Raising a lower bound with T1 and T2 operators, a few at a time: 7 electrons in 6 orbitals of the radical cation of 1,3,5-triazine

C₃H₃N₃⁺, the radical cation of 1,3,5-triazine (SMILES c1ncncn1, with its heavy atoms numbered from the left). Bond lengths in Å: C1–N2, C3–N4, N4–C5, C5–N6, C1–N6 1.31. We keep 7 electrons in 6 localized ROHF/6-31G orbitals of the doublet, and freeze the other 34. Filled in the mean field: 1 = π(C3–N4–C5), 2 = sp(N6), 3 = π(C1–N6–C5). Half filled: 4 = sp(N4). Empty: 5 = π*(N4–C5–N6), 6 = π*(N2–C1–N6).

Let a_p and b_p remove an up and a down electron from orbital p, and E_pq = a_p†a_q + b_p†b_q. Then H = Σ h_pq E_pq + ½ Σ (pq|rs) (E_pq E_rs − δ_qr E_ps) is defined by these rounded integrals, with h_pq = h_qp and (pq|rs) = (qp|rs) = (rs|pq). Any others are set to zero. That can drop small repulsion integrals, apart from their mean field, which we add to h. With that and the rounding, this H is only a model of the active space. Energies are in millihartree.
h11 = −2814, h22 = −3099, h33 = −2877, h44 = −2814, h55 = −2527, h66 = −2031, h13 = −80, h15 = −37, h16 = 83, h24 = −11, h35 = −158, h36 = −294, h56 = −100
(11|11) = 538, (11|22) = 218, (11|33) = 258, (11|44) = 523, (11|55) = 368, (11|66) = 225, (22|22) = 746, (22|33) = 481, (22|44) = 220, (22|55) = 388, (22|66) = 357, (33|33) = 464, (33|44) = 241, (33|55) = 405, (33|66) = 373, (44|44) = 673, (44|55) = 347, (44|66) = 214, (55|55) = 492, (55|66) = 282, (66|66) = 497
(13|13) = 14, (14|14) = 32, (15|15) = 66, (16|16) = 13, (23|23) = 38, (24|24) = 18, (25|25) = 21, (26|26) = 17, (35|35) = 97, (36|36) = 75, (45|45) = 10, (56|56) = 28
(11|13) = 11, (11|15) = 85, (11|16) = −45, (11|24) = 40, (11|35) = −48, (11|36) = 11, (11|56) = −24, (22|15) = −39, (22|24) = −68, (22|35) = 119, (22|36) = 109, (22|56) = 89, (33|13) = 8, (33|15) = −44, (33|16) = 10, (33|24) = −29, (33|35) = 63, (33|36) = 65, (33|56) = 57, (44|15) = 99, (44|16) = −48, (44|24) = 57, (44|35) = −36, (44|36) = 13, (44|56) = −23, (55|13) = 38, (55|15) = −41, (55|16) = −14, (55|35) = −38, (55|36) = 65, (55|56) = 24, (66|13) = −21, (66|15) = −12, (66|16) = 33, (66|24) = −21, (66|35) = 64, (66|36) = −45, (66|56) = 16
(13|15) = −16, (13|35) = −25, (13|36) = 11, (14|45) = 15, (15|16) = −17, (15|24) = 15, (15|35) = 13, (15|36) = −12, (15|56) = −14, (16|36) = −14, (23|25) = 26, (23|26) = 24, (24|35) = −24, (24|36) = −10, (24|56) = −14, (25|26) = 18, (35|36) = 25, (35|56) = 37, (36|56) = 32

E₀ is the lowest energy of this finite-basis H for N↑ = 4 up and N↓ = 3 down electrons. Write u_p = a_p†a_p and d_p = b_p†b_p for the occupations. ⟨H⟩ is linear in the moments, the expectation values of normal-ordered products, which make up the reduced density matrices (RDMs). As H is real, we can take the state to be real, so that a product and its adjoint have the same moment. Minimizing ⟨H⟩ over all values of the moments that meet a chosen set of necessary conditions is a semidefinite program, and gives a lower bound (the variational 2-RDM method, or bootstrap).

The N-representability conditions that we impose are:
- Sum rules: ⟨(N↑ − 4)X⟩ = ⟨(N↓ − 3)X⟩ = 0, where X is 1, a_p†a_q or b_p†b_q.
- The square O†O has ⟨O†O⟩ ≥ 0 for every real combination O of the operators in a chosen basis, so that their moment matrix ⟨A†B⟩ is positive semidefinite. It has a block for each way of changing N↑ and N↓: a†a (with b†b and 1), a†b, b†a, aa, ba, bb, a†a†, a†b†, b†b†, a, b, a† and b†. Complete blocks give the P (pair), Q (hole pair) and G (particle–hole) conditions.

For a cubic operator O, the three-body terms cancel in the anticommutator {O†, O} = O†O + OO†, which we take as its square. So ⟨{O†, O}⟩ ≥ 0 is one more condition on the same moments (Erdahl). Cubic operators in the basis get blocks of their own, with entries ⟨{A†, B}⟩. The blocks are a†aa (with b†ba), b†bb (with a†ba), a†bb and b†aa, which if complete give the T2 condition, and aaa, baa, bba and bbb, which give T1.

This H is small enough to diagonalize, so we do that first. To make a trial state, we take the main kets of the exact lowest state, and optimize and round their amplitudes. This trial state, which we don't normalize, gives an upper bound. In its kets, pq creates the singlet pair a_p†b_q† + a_q†b_p†, pp creates a_p†b_p†, and a lone p creates a_p†.
ψ = 500|11 22 33 4⟩ − 48|11 22 55 4⟩ − 34|11 22 66 4⟩ − 33|11 33 44 2⟩ − 29|22 33 55 4⟩ + 23|15 33 44 2⟩ − 18|11 35 44 2⟩ + 18|22 33 45 1⟩ − 12|11 22 56 4⟩ + 11|22 33 56 4⟩ − 10|13 22 66 4⟩ − 9|11 33 56 4⟩ + 9|13 22 55 4⟩ − 8|22 33 46 1⟩ − 7|11 33 55 4⟩ + 7|15 22 36 4⟩ − 6|11 36 44 2⟩ − 6|22 33 66 4⟩ − 5|11 33 66 4⟩ − 5|11 44 55 2⟩ − 5|13 44 55 2⟩ − 4|11 22 35 4⟩ − 4|11 22 36 4⟩ − 4|14 22 33 6⟩ + 4|22 55 66 4⟩ + 4|33 44 55 2⟩ − 3|16 33 44 2⟩ + 2|13 44 66 2⟩ + 2|15 22 66 4⟩ − 2|16 35 44 2⟩ + 2|22 36 55 4⟩ − 2|22 45 66 1⟩ + |11 23 44 6⟩ + |11 35 66 4⟩ + |11 36 55 4⟩ + |14 22 36 5⟩ − |15 44 66 2⟩ − |22 35 66 4⟩ + |36 44 55 2⟩
Its energy is U ≈ −13031.282, and its correlation energy, counted from its first ket, is 27. The orbitals hold 1.98, 1.99, 1.97, 1.01, 0.04 and 0.02 electrons, each rounded separately. By the gap we mean U minus the lower bound, and by a gain or loss a rise or fall of the lower bound. We also use E₀ to judge our progress and decide when to stop.

We start with every linear and quadratic operator in the basis. The bound is then −13038.19.

At each step we look for single operators or small groups that would rule out the current minimizer, and shortlist them, mainly by cheap estimates that use ψ. We try each candidate by solving again, and keep the one that raises the bound most per operator. Those that we show or work through are picked afterwards: the winner, and a sample that favours large gains and violations. Choices are made before rounding, and ties or very near ties are broken arbitrarily. Gains, losses and computed bounds follow from the rounded gaps, so a very small gain or loss shows as zero. Moments, matrix entries, weights and other diagnostics are each rounded from unrounded values, so they can disagree in the last digits, or show as zero when small. Numbers are computed in floating point unless they are called proved. Proved bounds are rounded outwards, and the windows between them come from the printed numbers, as do percentages. By the minimizer we mean the optimal moments, taken near their analytic centre if they aren't unique.

The dual solution is a certificate: it writes ⟨H⟩ as the bound plus nonnegative terms, such as weighted squares. A term's slack is its value in ψ, so the slacks add up to the gap and show where the bound, or ψ, falls short. In a tight certificate, an operator's square can therefore have a large weight only if the operator nearly annihilates ψ. A certificate's split into squares isn't unique, so squares that we quote in different places can come from different splits.

Step 1. The gap is 6.91. We try 36 candidates, and show 6.
Terms with most slack, taking at most one from each block: the square of u1 + 0.96 u4 + 0.81 d4 − 2.52 + … with weight 220 has 2.2.
The off-diagonal moments that lower the minimizer's energy most, relative to ψ, are ⟨a3†b3†b6a6⟩ = −0.092 (−0.067 in ψ; coefficient 150 in ⟨H⟩, counting every term with this moment), ⟨u2b2†b4⟩ = 0.087 (0.064 in ψ; coefficient −136 in ⟨H⟩), ⟨a1†b1†b5a5⟩ = −0.077 (−0.057 in ψ; coefficient 132 in ⟨H⟩) and ⟨u2b3†b6⟩ = −0.015 (−0.006 in ψ; coefficient 218 in ⟨H⟩).
Gains from some candidates: b2†a5a1 and b4†a3a1 → 0.08; b2†a6a5, b4†a6a1 and b4†a6a3 → 0.22; b2a6a3 and b4a6a5 → 0.21; b2b1a6, b3b2a6 and b5b4a6 → 0.38; b3b2a6 and b5b4a6 → 0.23; b3b2b1, b5b4b1 and b5b4b3 → 0.21.
A larger group can help where its members can't. So when progress is slow, we may also add many of a block's operators at once, and repeatedly drop those that the certificate needs least. Of the groups along the way that are small enough for one step (never over 14) and keep over 15% of the gain that the pruning starts with, we take the one that gains most per operator. Blocks that are hardly violated or lack fewer than four operators are left out. A dash means that the operators added gain too little to be worth pruning, or that pruning left no such group. In blocks a†aa, b†bb, a†bb, b†aa, baa and bba the pruning starts from only 64 of the missing operators.
block | lowest eigenvalue if complete | missing operators | gain from all | group left by pruning | its gain | per operator
a†aa | −0.018 | 306 | 6.57 | u1a5, u1a6, u2a6, u3a5, u4a5, d1a5, d2a5, b2†b4a5, b4†b2a3, d4a5, b5†b1a1, b5†b3a3, b5†b6a6, b6†b5a5 | 0.63 | 0.045
b†bb | −0.018 | 306 | 6.58 | u1b5, u1b6, u3b6, a5†b1a1, u5b5, a6†b3a3, a6†b5a5, d1b5, d2b5, b2†b5b4, d3b5, b4†b3b2 | 0.55 | 0.046
a†bb | −0.011 | 90 | 3.91 | a1†b4b1, a1†b5b2, a1†b5b4, a2†b4b2, a3†b4b1, a3†b3b2, a3†b4b3, a3†b5b4, a5†b4b1, a5†b3b2, a5†b5b4, a5†b6b4, a6†b5b4, a6†b6b4 | 0.98 | 0.070
b†aa | −0.0069 | 90 | 2.02 | b1†a5a3, b1†a6a3, b2†a6a5, b3†a6a1, b3†a5a3, b3†a6a3, b3†a6a5, b4†a6a1, b4†a5a3, b4†a6a3, b5†a6a3, b5†a6a5, b6†a3a1 | 0.71 | 0.055
baa | −0.0072 | 90 | 2.64 | b2a3a2, b2a5a3, b5a5a3, b6a5a3, b2a6a3, b5a6a3, b4a6a5 | 0.58 | 0.083
bba | −0.014 | 90 | 5.20 | b4b1a1, b3b2a3, b5b2a3, b6b2a3, b3b2a5, b5b2a5, b6b2a5, b5b4a5, b3b2a6, b5b2a6, b6b4a6 | 1.55 | 0.14
bbb | −0.0060 | 20 | 0.69 | b3b2b1, b5b3b1, b5b4b1, b6b4b1, b6b5b2, b5b4b3, b6b4b3, b6b5b4 | 0.54 | 0.068
We keep b4b1a1, b3b2a3, b5b2a3, b6b2a3, b3b2a5, b5b2a5, b6b2a5, b5b4a5, b3b2a6, b5b2a6 and b6b4a6.

Step 2. The gap is 5.36. We try 31 candidates, and show 7.
Slack in each block or other part of the certificate, leaving out any that rounds to zero: a†a 2.4, a†b 0.7, b†a 0.1, ba 0.4, bb 0.1, a†a† 0.1, a†b† 1.0, b†b† 0.1, bba 0.5.
Gains from some candidates: b5a5a3 and b6a5a3 → 0.05; b3b2a1 → 0.03; b5b4a1 → 0.13; b6b4a1 → 0.02; b4b3a5 → 0.02; b2b1a6 → 0.11; b5b4a6 → 0.16.
We again add many operators at once and prune them. In blocks a†aa, b†bb, a†bb, b†aa, baa and bba the pruning starts from only 64 of the missing operators.
block | lowest eigenvalue if complete | missing operators | gain from all | group left by pruning | its gain | per operator
a†aa | −0.014 | 306 | 5.02 | u1a3, u1a5, u1a6, u2a6, u3a5, u4a5, d1a1, d2a1, d2a3, d3a5, b5†b1a1, b5†b3a3, b5†b6a6, b6†b5a5 | 0.28 | 0.020
b†bb | −0.014 | 306 | 5.03 | – | – | –
a†bb | −0.0088 | 90 | 3.04 | a1†b2b1, a1†b4b1, a1†b5b2, a2†b4b2, a3†b3b2, a3†b4b3, a3†b5b4, a5†b4b1, a5†b3b2, a5†b5b4, a5†b6b4, a6†b4b1, a6†b5b4, a6†b6b4 | 0.85 | 0.061
b†aa | −0.0065 | 90 | 1.74 | b1†a5a3, b1†a6a3, b3†a6a1, b3†a5a3, b3†a6a3, b3†a6a5, b4†a4a3, b5†a6a3, b5†a6a5, b6†a3a1 | 0.46 | 0.046
baa | −0.0064 | 90 | 2.16 | b1a3a1, b3a3a1, b5a5a1, b6a5a1, b5a6a1, b2a3a2, b5a5a3, b6a5a3, b5a6a3, b6a6a3, b3a6a5 | 0.67 | 0.061
bba | −0.010 | 79 | 3.65 | b5b1a1, b6b1a1, b6b2a1, b5b4a1, b4b1a3, b5b1a3, b5b3a3, b3b1a5, b4b1a5, b5b1a5, b2b1a6, b6b2a6, b6b5a6 | 1.18 | 0.091
bbb | −0.0044 | 20 | 0.42 | b3b2b1, b5b2b1, b6b2b1, b4b3b1, b5b3b1, b5b4b1, b5b3b2, b6b3b2, b5b4b3, b6b4b3, b6b5b3, b6b5b4 | 0.40 | 0.033
We keep b5b4a6, which takes three electrons from sp(N4), π*(N4–C5–N6) and π*(N2–C1–N6).

If a square averages to −v at the minimizer, forcing it up to zero should raise the bound by about kv²/2, where k is its stiffness. A new operator often gains more than that, since it allows other squares too. One extra solve gives the stiffness of every square: 1/k = gᵀ(∇²Φ)⁻¹g, where g is the gradient of that average with respect to the independent moments, and Φ = −μ Σ log det is the interior-point solver's barrier, summed over the blocks and scalar inequalities, at the central path's point with μ = gap/200.

Step 3. The gap is 5.20. We try 48 candidates, and show 9.
(a) The minimizer has ⟨u2d4⟩ = 0.030 (0.013 in ψ). For A = a2†b4b2,
⟨{A†, A}⟩ = ⟨u2⟩ − ⟨u2d2⟩ − ⟨u2d4⟩ + ⟨d2d4⟩ = −0.0015
So O = A has ⟨{O†, O}⟩ = −0.0015, against less than 0.00001 in ψ.
Adding a2†b4b2 would give the enlarged matrix the lowest eigenvalue −0.0015, whose eigenvector's square has stiffness 18000, which suggests a gain of 0.02. It gains 0.04.
(b) The minimizer has ⟨d4⟩ = 0.030 (0.013 in ψ) and ⟨d1d2⟩ = 0.963 (0.979 in ψ). For A = b4b2b1,
⟨{A†, A}⟩ = 1 − ⟨d1⟩ − ⟨d2⟩ − ⟨d4⟩ + ⟨d1d2⟩ + ⟨d1d4⟩ + ⟨d2d4⟩ = −0.00049
So O = A has ⟨{O†, O}⟩ = −0.00049, against 0.000004 in ψ.
Adding b4b2b1 would give eigenvalue −0.00049 and stiffness 8400, so we expect less than 0.01. It gains 0.01.
(c) The minimizer has ⟨u6⟩ = 0.016 (0.008 in ψ) and ⟨d2d3⟩ = 0.960 (0.972 in ψ). For A = b3b2a6, B = b2b1a6, C = b5b2a6 and D = b5b4a6,
⟨{A†, A}⟩ = 1 − ⟨u6⟩ − ⟨d2⟩ − ⟨d3⟩ + ⟨u6d2⟩ + ⟨u6d3⟩ + ⟨d2d3⟩ = 0.0034
⟨{A†, B}⟩ = ⟨b1†b3⟩ − ⟨u6b1†b3⟩ − ⟨d2b1†b3⟩ = −0.0017, ⟨{B†, B}⟩ = 1 − ⟨u6⟩ − ⟨d1⟩ − ⟨d2⟩ + ⟨u6d1⟩ + ⟨u6d2⟩ + ⟨d1d2⟩ = 0.0086
⟨{A†, C}⟩ = −⟨b3†b5⟩ + ⟨u6b3†b5⟩ + ⟨d2b3†b5⟩ = −0.0054, ⟨{B†, C}⟩ = ⟨b1†b5⟩ − ⟨u6b1†b5⟩ − ⟨d2b1†b5⟩ = −0.0078, ⟨{C†, C}⟩ = 1 − ⟨u6⟩ − ⟨d2⟩ − ⟨d5⟩ + ⟨u6d2⟩ + ⟨u6d5⟩ + ⟨d2d5⟩ = 0.017
⟨{A†, D}⟩ = ⟨b2†b3†b5b4⟩ = 0.040, ⟨{B†, D}⟩ = ⟨b1†b2†b5b4⟩ = 0.060, ⟨{C†, D}⟩ = −⟨b2†b4⟩ + ⟨u6b2†b4⟩ + ⟨d5b2†b4⟩ = −0.084, ⟨{D†, D}⟩ = 1 − ⟨u6⟩ − ⟨d4⟩ − ⟨d5⟩ + ⟨u6d4⟩ + ⟨u6d5⟩ + ⟨d4d5⟩ = 0.96
So O = A + 0.7B + 0.3C − 0.06D has ⟨{O†, O}⟩ = −0.0031, against 0.0023 in ψ.
Adding b2b1a6 would give eigenvalue −0.0029 and stiffness 10000, so we expect 0.04. It gains 0.16.
Gains from other candidates: b1†a6a3, b3†a5a3 and b3†a6a3 → 0.08; b6a5a1, b5a5a3 and b6a5a3 → 0.07; b5b2a1, b4b3a3 and b5b1a4 → 0.20; b4b3a1 → 0.04; b5b4a1 → 0.12; b2b1a5 → 0.09.
We keep b2b1a6, which takes three electrons from π(C3–N4–C5), sp(N6) and π*(N2–C1–N6). Since b2b1a6 takes an electron from the nearly empty π*(N2–C1–N6), and its adjoint puts an electron into the nearly full sp(N6), both nearly annihilate ψ, and its square averages to only 0.0079 there. The new certificate has b2b1a6 in the square of b3b2a6 + 0.59 b6b2a3 + 0.58 b5b2a5 + 0.28 b5b2a6 + 0.24 b2b1a6 + …, with weight 113, and its cross terms with b2b1a6 supply −15 of the coefficient −78 of ⟨d2b1†b5⟩ in ⟨H⟩.

Step 4. The gap is 5.04. We try 48 candidates, and show 7.
Terms with most slack: the square of u4 + 0.96 u1 + 0.75 d4 − 2.73 + … with weight 189 has 1.3; the square of a3†b3† + 0.73 a5†b3† + 0.57 a3†b5† − 0.45 a3†b1† + … with weight 67 has 0.36.
Off the diagonal, the energy is lowered most by ⟨u2b2†b4⟩ = 0.084 (0.064 in ψ; coefficient −136 in ⟨H⟩), ⟨a3†b3†b6a6⟩ = −0.082 (−0.067 in ψ; coefficient 150 in ⟨H⟩), ⟨b3†b5⟩ = 0.001 (−0.004 in ψ; coefficient −316 in ⟨H⟩) and ⟨u1b1†b5⟩ = −0.048 (−0.039 in ψ; coefficient 170 in ⟨H⟩).
The minimizer has ⟨d4⟩ = 0.030 (0.013 in ψ). For A = b6b4b2,
⟨{A†, A}⟩ = 1 − ⟨d2⟩ − ⟨d4⟩ − ⟨d6⟩ + ⟨d2d4⟩ + ⟨d2d6⟩ + ⟨d4d6⟩ = −0.0013
So O = A has ⟨{O†, O}⟩ = −0.0013, against 0.00052 in ψ.
Adding b6b4b2 would give eigenvalue −0.0013 and stiffness 11000, so we expect 0.01. It gains 0.01.
Other candidates:
add | lowest eigenvector of the enlarged matrix | eigenvalue −v | eigenvector's square in ψ | k | kv²/2 | gain
b6a5a1, b5a5a3, b6a5a3 | 0.9 b6a5a3 − 0.4 b6a5a1 + 0.3 b5a5a3 | −0.0026 | 0.00071 | 16000 | 0.05 | 0.08
b4b3a1 | 0.6 b3b2a6 + 0.3 b5b2a5 − 0.3 b3b2a5 − 0.2 b4b3a1 + … | −0.00073 | 0.0021 | 40000 | 0.01 | 0.05
b6b4a1 | 0.5 b5b2a5 + 0.5 b6b2a3 − 0.5 b4b1a1 − 0.3 b6b4a1 + … | −0.00029 | 0.0019 | 63000 | <0.01 | 0.01
b4b3a3, b5b1a4 | 0.5 b4b3a3 − 0.5 b5b1a4 − 0.4 b6b2a3 + 0.4 b4b1a1 + … | −0.0023 | 0.0033 | 15000 | 0.04 | 0.17
b6b4a5 | 0.7 b6b2a3 − 0.5 b4b1a1 + 0.5 b5b2a5 − 0.06 b6b4a5 + … | −0.0012 | 0.0026 | 45000 | 0.03 | 0.10
b4b3a6 | 0.8 b3b2a6 + 0.4 b4b3a6 + 0.3 b5b2a5 + 0.3 b3b2a5 + … | −0.0020 | 0.0020 | 9500 | 0.02 | 0.07
We keep b6b4a5, which takes three electrons from sp(N4), π*(N4–C5–N6) and π*(N2–C1–N6). To see why b6b2a3 and b6b4a5 go together, note that (b6b2a3)†|11 35 44 2⟩ = −(b6b4a5)†|11 22 33 4⟩. These kets have amplitudes −18 and 500 in ψ, so they cancel in the adjoint of b6b2a3 − 0.036 b6b4a5. Its square averages to 0.0020 in ψ, against 0.0033 for b6b2a3 alone.

Step 5. The gap is 4.94. We try 48 candidates, and show 10.
The minimizer has ⟨u5⟩ = 0.024 (0.020 in ψ) and ⟨d6⟩ = 0.0113 (0.0079 in ψ). For A = b6a5a3, B = b6a5a1 and C = b5a5a3,
⟨{A†, A}⟩ = 1 − ⟨u3⟩ − ⟨u5⟩ − ⟨d6⟩ + ⟨u3u5⟩ + ⟨u3d6⟩ + ⟨u5d6⟩ = −0.0003
⟨{A†, B}⟩ = −⟨a1†a3⟩ + ⟨u5a1†a3⟩ + ⟨d6a1†a3⟩ = 0.0026, ⟨{B†, B}⟩ = 1 − ⟨u1⟩ − ⟨u5⟩ − ⟨d6⟩ + ⟨u1u5⟩ + ⟨u1d6⟩ + ⟨u5d6⟩ = 0.002
⟨{A†, C}⟩ = −⟨b5†b6⟩ + ⟨u3b5†b6⟩ + ⟨u5b5†b6⟩ = −0.0037, ⟨{B†, C}⟩ = ⟨a1†b6†b5a3⟩ = −0.001, ⟨{C†, C}⟩ = 1 − ⟨u3⟩ − ⟨u5⟩ − ⟨d5⟩ + ⟨u3u5⟩ + ⟨u3d5⟩ + ⟨u5d5⟩ = 0.008
So O = A − 0.5B + 0.3C has ⟨{O†, O}⟩ = −0.0036, against 0.0010 in ψ.
Adding b6a5a1, b5a5a3 and b6a5a3 would give eigenvalue −0.0026 and stiffness 15000, so we expect 0.05. They gain 0.08, and separately they gain 0.00, 0.00 and 0.00.
Other candidates:
add | eigenvector | −v | in ψ | k | kv²/2 | gain
a1†b4b1, a5†b4b1, a5†b5b4 | 0.7 a1†b4b1 − 0.6 a5†b4b1 + 0.3 a5†b5b4 | −0.0019 | 0.0014 | 14000 | 0.03 | 0.04
a2†b4b2 | a2†b4b2 | −0.0011 | <0.00001 | 19000 | 0.01 | 0.02
b1†a5a3, b3†a5a3, b3†a6a3 | 0.7 b3†a5a3 + 0.7 b3†a6a3 − 0.3 b1†a5a3 | −0.0019 | 0.00088 | 15000 | 0.03 | 0.06
b5a5a3, b6a5a3 | 0.9 b6a5a3 + 0.4 b5a5a3 | −0.0017 | 0.00082 | 17000 | 0.02 | 0.04
b5b2a1, b4b3a3, b2b1a5 | 0.5 b2b1a5 + 0.5 b5b2a5 + 0.5 b4b3a3 − 0.4 b5b2a1 + … | −0.0037 | 0.0018 | 14000 | 0.10 | 0.29
b6b2a1 | 0.7 b6b2a3 − 0.5 b6b2a1 − 0.2 b3b2a5 + 0.2 b2b1a6 + … | −0.0021 | 0.0019 | 23000 | 0.05 | 0.12
b2b1a5 | 0.5 b5b2a5 + 0.5 b2b1a5 − 0.4 b4b1a1 + 0.4 b6b2a3 + … | −0.0020 | 0.0023 | 19000 | 0.04 | 0.11
b2b1a5, b4b1a5, b4b1a6 | 0.6 b4b1a5 + 0.5 b2b1a5 − 0.4 b4b1a6 + 0.3 b4b1a1 + … | −0.0034 | 0.0020 | 8400 | 0.05 | 0.21
b4b3a6 | 0.8 b3b2a6 + 0.4 b4b3a6 + 0.3 b3b2a5 + 0.3 b5b2a5 + … | −0.0020 | 0.0019 | 8900 | 0.02 | 0.07
We keep b6b2a1, which takes three electrons from π(C3–N4–C5), sp(N6) and π*(N2–C1–N6). Since b6b2a1 takes an electron from the nearly empty π*(N2–C1–N6), and its adjoint puts an electron into the nearly full sp(N6), both nearly annihilate ψ, and its square averages to only 0.0082 there. The new certificate has b6b2a1 in the square of b6b2a3 + 0.51 b3b2a6 + 0.38 b5b2a5 + 0.35 b6b2a5 − 0.26 b6b2a1 + …, with weight 114, and its cross terms with b6b2a1 supply −21 of the coefficient −78 of ⟨d2a1†a5⟩ in ⟨H⟩.

Step 6. The gap is 4.82. We try 48 candidates, and show 9.
The minimizer has ⟨u5⟩ = 0.024 (0.020 in ψ) and ⟨d6⟩ = 0.0112 (0.0079 in ψ). For A = b6a5a3 and B = b5a5a3,
⟨{A†, A}⟩ = 1 − ⟨u3⟩ − ⟨u5⟩ − ⟨d6⟩ + ⟨u3u5⟩ + ⟨u3d6⟩ + ⟨u5d6⟩ = −0.0006
⟨{A†, B}⟩ = −⟨b5†b6⟩ + ⟨u3b5†b6⟩ + ⟨u5b5†b6⟩ = −0.0036, ⟨{B†, B}⟩ = 1 − ⟨u3⟩ − ⟨u5⟩ − ⟨d5⟩ + ⟨u3u5⟩ + ⟨u3d5⟩ + ⟨u5d5⟩ = 0.008
So O = A + 0.4B has ⟨{O†, O}⟩ = −0.0022, against 0.0010 in ψ.
Adding b5a5a3 and b6a5a3 would give eigenvalue −0.0019 and stiffness 17000, so we expect 0.03. They gain 0.06, and separately they gain 0.00 and 0.01.
Other candidates:
add | eigenvector | −v | in ψ | k | kv²/2 | gain
b1†a5a3, b3†a5a3, b3†a6a3 | 0.7 b3†a6a3 + 0.7 b3†a5a3 − 0.3 b1†a5a3 | −0.0020 | 0.00091 | 15000 | 0.03 | 0.07
b1a3a1, b5a5a3, b6a6a3 | 0.8 b5a5a3 − 0.6 b6a6a3 − 0.05 b1a3a1 | −0.0020 | 0.0024 | 24000 | 0.05 | 0.08
b5b2a1, b4b3a3, b2b1a5 | 0.5 b5b2a5 + 0.5 b2b1a5 + 0.5 b4b3a3 − 0.4 b5b2a1 + … | −0.0037 | 0.0016 | 16000 | 0.11 | 0.36
b5b4a1 | 0.7 b4b1a1 − 0.5 b5b4a1 − 0.3 b5b2a5 + 0.2 b6b2a5 + … | −0.0018 | 0.0021 | 23000 | 0.04 | 0.13
b6b4a1 | 0.6 b6b2a3 + 0.4 b6b2a5 − 0.3 b6b4a1 − 0.3 b6b2a1 + … | −0.00041 | 0.0013 | 42000 | <0.01 | 0.02
b5b1a3 | b5b1a3 | −0.00082 | 0.0027 | 8200 | <0.01 | 0.01
b2b1a5 | 0.5 b5b2a5 + 0.5 b2b1a5 − 0.4 b4b1a1 + 0.4 b6b2a3 + … | −0.0020 | 0.0021 | 18000 | 0.04 | 0.10
b4b3a6 | 0.8 b3b2a6 + 0.4 b4b3a6 + 0.3 b3b2a5 + 0.3 b5b2a5 + … | −0.0019 | 0.0021 | 9900 | 0.02 | 0.08
We keep b5b4a1, which takes three electrons from π(C3–N4–C5), sp(N4) and π*(N4–C5–N6). The new certificate has b5b4a1 in the square of b4b1a1 + 0.74 b6b2a3 + 0.73 b5b2a3 − 0.45 b5b4a1 + …, with weight 61, and its cross terms with b5b4a1 supply 56 of the coefficient 170 of ⟨u1b1†b5⟩ in ⟨H⟩.

Step 7. The gap is 4.69. We try 48 candidates, and show 8.
The minimizer has ⟨u6⟩ = 0.015 (0.008 in ψ) and ⟨u5⟩ = 0.024 (0.020 in ψ). For A = b5a5a3, B = b6a6a3, C = b1a3a1 and D = b3a3a1,
⟨{A†, A}⟩ = 1 − ⟨u3⟩ − ⟨u5⟩ − ⟨d5⟩ + ⟨u3u5⟩ + ⟨u3d5⟩ + ⟨u5d5⟩ = 0.0077
⟨{A†, B}⟩ = ⟨a5†b5†b6a6⟩ = 0.0073, ⟨{B†, B}⟩ = 1 − ⟨u3⟩ − ⟨u6⟩ − ⟨d6⟩ + ⟨u3u6⟩ + ⟨u3d6⟩ + ⟨u6d6⟩ = 0.0072
⟨{A†, C}⟩ = −⟨a1†b1†b5a5⟩ = 0.068, ⟨{B†, C}⟩ = −⟨a1†b1†b6a6⟩ = 0.008, ⟨{C†, C}⟩ = 1 − ⟨u1⟩ − ⟨u3⟩ − ⟨d1⟩ + ⟨u1u3⟩ + ⟨u1d1⟩ + ⟨u3d1⟩ = 0.97
⟨{A†, D}⟩ = −⟨a1†b3†b5a5⟩ = 0.023, ⟨{B†, D}⟩ = −⟨a1†b3†b6a6⟩ = −0.024, ⟨{C†, D}⟩ = −⟨b1†b3⟩ + ⟨u1b1†b3⟩ + ⟨u3b1†b3⟩ = 0.00, ⟨{D†, D}⟩ = 1 − ⟨u1⟩ − ⟨u3⟩ − ⟨d3⟩ + ⟨u1u3⟩ + ⟨u1d3⟩ + ⟨u3d3⟩ = 0.97
So O = A − 0.8B − 0.06C − 0.04D has ⟨{O†, O}⟩ = −0.0051, against 0.0029 in ψ.
Adding b1a3a1, b3a3a1, b5a5a3 and b6a6a3 would give eigenvalue −0.0031 and stiffness 26000, so we expect 0.12. They gain 0.20.
Other candidates:
add | eigenvector | −v | in ψ | k | kv²/2 | gain
a1†b4b1, a5†b4b1, a6†b4b1 | 0.8 a1†b4b1 − 0.6 a5†b4b1 + 0.1 a6†b4b1 | −0.0017 | 0.0011 | 13000 | 0.02 | 0.04
a2†b4b2 | a2†b4b2 | −0.00095 | 0.000004 | 20000 | 0.01 | 0.03
b5b2a1, b4b3a3, b5b1a4 | 0.6 b4b3a3 − 0.5 b5b2a1 − 0.4 b5b1a4 + 0.2 b4b1a1 + … | −0.0038 | 0.0026 | 11000 | 0.08 | 0.28
b5b2a1, b4b3a3, b5b1a4, b2b1a5 | 0.6 b4b3a3 − 0.5 b5b2a1 − 0.4 b5b1a4 + 0.4 b2b1a5 + … | −0.0048 | 0.0020 | 10000 | 0.12 | 0.45
b4b3a1, b5b4a3, b4b3a5, b6b2a6 | 0.4 b6b2a6 − 0.4 b2b1a6 + 0.4 b4b3a5 + 0.4 b5b2a3 + … | −0.0039 | 0.0024 | 13000 | 0.10 | 0.32
b2b1a5 | 0.5 b2b1a5 + 0.5 b5b2a5 − 0.4 b4b1a1 + 0.4 b6b2a3 + … | −0.0017 | 0.0018 | 21000 | 0.03 | 0.08
b4b3a6 | 0.8 b3b2a6 + 0.4 b4b3a6 + 0.3 b5b2a5 + 0.2 b3b2a5 + … | −0.0018 | 0.0018 | 11000 | 0.02 | 0.08
We keep b5b2a1, b4b3a3, b5b1a4 and b2b1a5. Note that (b4b3a3)†|11 22 55 4⟩ = −(b5b4a5)†|11 22 33 4⟩. These kets have amplitudes −48 and 500 in ψ, so they cancel in the adjoint of b4b3a3 − 0.096 b5b4a5. Its square averages to 0.016 in ψ, against 0.024 for b4b3a3 alone. The new certificate has b4b3a3 in the square of b5b2a1 − 0.92 b4b3a3 − 0.78 b5b2a5 − 0.67 b2b1a5 + …, with weight 28.

Step 8. The gap is 4.24. We try 48 candidates, and show 10.
The minimizer has ⟨b2†b4⟩ = 0.082 (0.064 in ψ; coefficient −22 in ⟨H⟩) and ⟨d4⟩ = 0.028 (0.013 in ψ). For A = b4b1a5, B = b2b1a5, C = b4b1a1 and D = b3b2a5,
⟨{A†, A}⟩ = 1 − ⟨u5⟩ − ⟨d1⟩ − ⟨d4⟩ + ⟨u5d1⟩ + ⟨u5d4⟩ + ⟨d1d4⟩ = 0.0078
⟨{A†, B}⟩ = −⟨b2†b4⟩ + ⟨u5b2†b4⟩ + ⟨d1b2†b4⟩ = −0.0072, ⟨{B†, B}⟩ = 1 − ⟨u5⟩ − ⟨d1⟩ − ⟨d2⟩ + ⟨u5d1⟩ + ⟨u5d2⟩ + ⟨d1d2⟩ = 0.0123
⟨{A†, C}⟩ = −⟨a1†a5⟩ + ⟨d1a1†a5⟩ + ⟨d4a1†a5⟩ = −0.0104, ⟨{B†, C}⟩ = ⟨a1†b4†b2a5⟩ = 0.0036, ⟨{C†, C}⟩ = 1 − ⟨u1⟩ − ⟨d1⟩ − ⟨d4⟩ + ⟨u1d1⟩ + ⟨u1d4⟩ + ⟨d1d4⟩ = 0.0162
⟨{A†, D}⟩ = ⟨b1†b4†b3b2⟩ = 0.0000, ⟨{B†, D}⟩ = ⟨b1†b3⟩ − ⟨u5b1†b3⟩ − ⟨d2b1†b3⟩ = 0.0052, ⟨{C†, D}⟩ = 0, ⟨{D†, D}⟩ = 1 − ⟨u5⟩ − ⟨d2⟩ − ⟨d3⟩ + ⟨u5d2⟩ + ⟨u5d3⟩ + ⟨d2d3⟩ = 0.006
So O = A + 0.6B + 0.5C − 0.4D has ⟨{O†, O}⟩ = −0.0021, against 0.0054 in ψ.
Adding b4b1a5 would give eigenvalue −0.0023 and stiffness 12000, so we expect 0.03. It gains 0.07.
Other candidates:
add | eigenvector | −v | in ψ | k | kv²/2 | gain
a2†b4b2 | a2†b4b2 | −0.00060 | 0.000004 | 20000 | <0.01 | 0.01
b3†a6a3 | b3†a6a3 | −0.00051 | 0.0022 | 11000 | <0.01 | 0.00
b5a5a3, b6a5a3, b5a6a3 | 0.8 b6a5a3 + 0.4 b5a5a3 + 0.4 b5a6a3 | −0.0022 | 0.0010 | 23000 | 0.06 | 0.08
b6b4a1, b2b1a3, b4b1a5 | 0.7 b4b1a5 + 0.4 b4b1a1 + 0.4 b2b1a5 + 0.3 b6b4a1 + … | −0.0038 | 0.0013 | 16000 | 0.12 | 0.33
b6b4a1, b4b1a3, b4b1a5 | 0.7 b4b1a5 + 0.4 b4b1a1 + 0.3 b6b4a1 + 0.3 b2b1a5 + … | −0.0037 | 0.0013 | 19000 | 0.13 | 0.30
b2b1a3, b4b1a5, b4b1a6 | 0.7 b4b1a5 + 0.4 b2b1a5 + 0.4 b4b1a1 − 0.2 b4b1a6 + … | −0.0038 | 0.0011 | 14000 | 0.10 | 0.27
b5b3a4 | 0.5 b2b1a5 + 0.4 b4b3a3 − 0.4 b2b1a6 + 0.2 b5b3a4 + … | −0.00010 | 0.0012 | 47000 | <0.01 | 0.00
b6b3a4 | 0.6 b3b2a6 + 0.4 b3b2a5 − 0.3 b6b3a4 + 0.2 b4b1a1 + … | −0.00041 | 0.00082 | 55000 | <0.01 | 0.03
b6b2a6 | 0.5 b5b2a3 − 0.4 b2b1a6 + 0.4 b6b2a6 + 0.3 b3b2a5 + … | −0.0014 | 0.0023 | 35000 | 0.03 | 0.10
We keep b6b4a1, b2b1a3 and b4b1a5.

Step 9. The gap is 3.91. We try 48 candidates, and show 5.
Gains from some candidates: b1†a5a3, b3†a5a3 and b3†a6a3 → 0.06; b4b3a1, b4b1a3 and b6b2a6 → 0.32; b4b1a3 → 0.09; b6b4a3 → 0.10; b6b5a4 → 0.03.
We again add many operators at once and prune them. In blocks a†aa, b†bb, a†bb, b†aa, baa and bba the pruning starts from only 64 of the missing operators.
block | lowest eigenvalue if complete | missing operators | gain from all | group left by pruning | its gain | per operator
a†aa | −0.0072 | 306 | 3.62 | – | – | –
b†bb | −0.0085 | 306 | 3.64 | – | – | –
a†bb | −0.0048 | 90 | 1.90 | – | – | –
b†aa | −0.0048 | 90 | 1.05 | b1†a5a3, b1†a6a3, b3†a6a1, b3†a5a3, b3†a6a3, b4†a4a3, b6†a3a1 | 0.26 | 0.037
baa | −0.0050 | 90 | 1.43 | b2a3a2, b5a5a3, b6a5a3, b5a6a3 | 0.27 | 0.068
bba | −0.0042 | 67 | 2.20 | b5b1a1, b6b1a1, b4b3a1, b5b3a3, b3b1a5, b6b2a6, b6b5a6 | 0.34 | 0.049
bbb | −0.0020 | 20 | 0.16 | – | – | –
We keep b4b3a1, b4b1a3 and b6b2a6.

With 26 operators added, the bound is −13034.87 and the gap is 3.59. We stop here to keep the program small.

To judge what completing one block would gain, we can add up kv²/2 over the negative eigenvectors that it would have at the last minimizer:
block | lowest eigenvalue | Σ kv²/2 | gain
a†aa | −0.0067 | 7.7 | 3.30
b†bb | −0.0079 | 8.2 | 3.32
a†bb | −0.0042 | 0.90 | 1.62
b†aa | −0.0041 | 0.69 | 0.94
aaa | 0.0002 | 0 | 0.00
baa | −0.0045 | 1.0 | 1.31
bba | −0.0040 | 1.1 | 1.88
bbb | −0.0018 | 0.14 | 0.16
Completing every cubic block would leave a gap of 0.174.

To see which of the first 8 choices still matter, we take each out of the final basis in turn:
operators | gain when added | loss if removed now
b4b1a1, b3b2a3, b5b2a3, b6b2a3, b3b2a5, b5b2a5, b6b2a5, b5b4a5, b3b2a6, b5b2a6, b6b4a6 | 1.55 | 3.25
b5b4a6 | 0.16 | 0.13
b2b1a6 | 0.16 | 0.22
b6b4a5 | 0.10 | 0.12
b6b2a1 | 0.12 | 0.21
b5b4a1 | 0.13 | 0.27
b5b2a1, b4b3a3, b5b1a4, b2b1a5 | 0.45 | 0.45
b6b4a1, b2b1a3, b4b1a5 | 0.33 | 0.44

Call an orbital full if it holds over 1.5 electrons in ψ, empty if under 0.5, and otherwise half-full. This is what the bound loses when a whole class of operators is taken out of the basis, leaving aside the constant and any linear operators:
takes electrons from | puts them into | operators | loss
full, full, half-full | – | 4 | 1.20
empty, full, full | – | 8 | 2.42
empty, full, half-full | – | 4 | 0.63
full, full, full | – | 2 | 0.53
empty, empty, full | – | 4 | 0.90
empty, empty, half-full | – | 4 | 1.11

The sum-of-squares certificate for the conditions that we chose, rounded to rational numbers and verified in exact arithmetic, proves E₀ ≥ −13034.88. These are some of its main squares:
weight | operator | slack
280 | a3†b3† − 0.19 a1†b5† + 0.1 a5†b5† − 0.1 a1†b3† + … | 0.12
189 | b6b2a3 + 0.48 b5b2a3 + 0.45 b3b2a6 + 0.41 b4b1a1 + … | 0.11
129 | b3b2a6 + 0.42 b3b2a5 + 0.25 b5b2a6 + 0.21 b2b1a6 + … | 0.06
78 | b5b2a3 + 0.92 b3b2a5 + 0.6 b4b1a1 + 0.29 b6b2a1 + … | 0.36
32 | b4b1a1 + 0.71 b4b1a5 − 0.67 b5b4a1 + 0.5 b4b3a3 + … | 0.09
20 | b4b3a3 − 0.95 b5b2a1 + 0.74 b2b1a5 + 0.73 b5b2a5 + … | 0.14
Note that a3†b3†|11 22 55 4⟩ = a5†b5†|11 22 33 4⟩. These kets have amplitudes −48 and 500 in ψ, so they cancel in a3†b3† + 0.096 a5†b5†. Its square averages to 0.0060 in ψ, against 0.015 for a3†b3† alone.

With the trial state, we have proved −13034.88 ≤ E₀ ≤ −13031.28, a window of 3.60, or 13% of ψ's correlation energy. Our earlier diagonalization gave E₀ ≈ −13031.40, so the lower bound is off by 3.48 and the upper by 0.12.